The mixture A₅B₄ in a one-dimensional trap, with Gaussian forces

Five bosons A of mass 1 and four bosons B of mass 6 move in ℝ, each with p²/2m + ½mx² (ħ = ω = 1). A pair at distance r has V = 0.4 exp(−r²/4) for AA, V = −0.8 exp(−r²/4) for AB and V = 0 for BB. E is the ground-state energy.

Bounds, including those on the pairs' levels, are rounded outwards (lower ones down, upper ones up). The gap and percentages come from the printed numbers.

The total mass is 5 + 24 = 29. Post's identity makes H − 1/2 a sum of pair terms ½wp² + ½kr² + V, with k = mm′/29 and w = (m + m′)²/(29mm′). Bazley's projection certifies their levels.
pair | number | k | w | √(wk) | first order | level ≥
AA | 10 | 1/29 | 4/29 | 0.06897 | 0.0345 + 0.3266 | 0.2502
AB | 20 | 6/29 | 49/174 | 0.2414 | 0.1207 − 0.7039 | −0.6016
BB | 6 | 36/29 | 4/29 | 0.41379 | 0.2069 + 0 | 0.2068
So E ≥ 0.5 + 10 × 0.2502 − 20 × 0.6016 + 6 × 0.2068 = −7.7892.

The internal kinetic energy of A₅ and B₄ can be reshared, since any normalized mix of pᵢ − P/N, pⱼ − P′/N′ and two species' relative momentum is conjugate to r, with P and P′ their total momenta. A share s from N bosons of total mass M gives like pairs w = 4s/M, and n unlike pairs √w = Σ√(s(N − 1)²/Mn) + √((M + M′)²/29MM′n). A gives 0.17 (was 5/29) to AA and 0.83 (was 24/29) to AB; B gives 0.34 (was 5/29) to AB and 0.66 (was 24/29) to BB (0.27 s to optimize).
pair | w, rounded down | √(wk) | first order | level ≥
AA | 0.17 × 4/5 ≥ 0.13600 | 0.06848 | 0.0342 + 0.3270 | 0.2499
AB | [√(0.83 × 4/25) + √(0.34 × 3/160) + √(29/2400)]² ≥ 0.30712 | 0.25208 | 0.1260 − 0.7004 | −0.5932
BB | 0.66 × 1/6 ≥ 0.11000 | 0.3695 | 0.1848 + 0 | 0.1847
Now E ≥ 0.5 + 10 × 0.2499 − 20 × 0.5932 + 6 × 0.1847 = −7.7568.

From above take exp(−½Σar²), with a = −0.0068 for AA, 0.32 for AB and 1.3 for BB. A pair has ⟨r²⟩ = (1/2)R and ⟨exp(−r²/4)⟩ = (1 + R/4)^(−1/2), where R is its resistance in a network of conductances a. Modes within A have stiffness −5 × 0.0068 + 4 × 0.32 = 1.246 and within B have stiffness 5 × 0.32 + 4 × 1.3 = 6.8. Energies are rounded up.
pair | R | (1/4)a(1/m + 1/m′) | (1/4)kR | ⟨V⟩ | all such pairs
AA | 2/1.246 ≈ 1.605 | −0.0034 | 0.0139 | 0.3380 | 3.4850
AB | (4/5)/1.246 + (3/4)/6.8 + 1/6.400 ≈ 0.9086 | 0.0934 | 0.0470 | −0.7221 | −11.6340
BB | 2/6.8 ≈ 0.2941 | 0.1084 | 0.0913 | 0 | 1.1982
With the centre of mass, E ≤ −6.4508.

So −7.7568 ≤ E ≤ −6.4508. The gap 1.3060 is 7.3% of the trial state's Σ|⟨V⟩| = 17.8, and resharing closed 2% of Post's. Gaussians of the unrounded widths overshoot the reshared levels by totals of 1.2318 for AA, 0.0521 for AB and 0.0006 for BB, leaving 0.0215 for the trial state's extra kinetic energy and rounding. Attraction wins, as E is below the free 4.5. Without the trap this state has internal energy −8.577 or less, so some of the atoms bind by themselves.

Changing only AB gives:
V for AB | A's share to AB | Post | reshared | upper
0.8 exp(−r²/4) | 0.505 | 19.708 | 19.877 | 20.566
−0.4 exp(−r²/4) | 0.8 | −0.492 | −0.479 | 0.705
−1.6 exp(−r²/4) | 0.88 | −22.640 | −22.530 | −21.080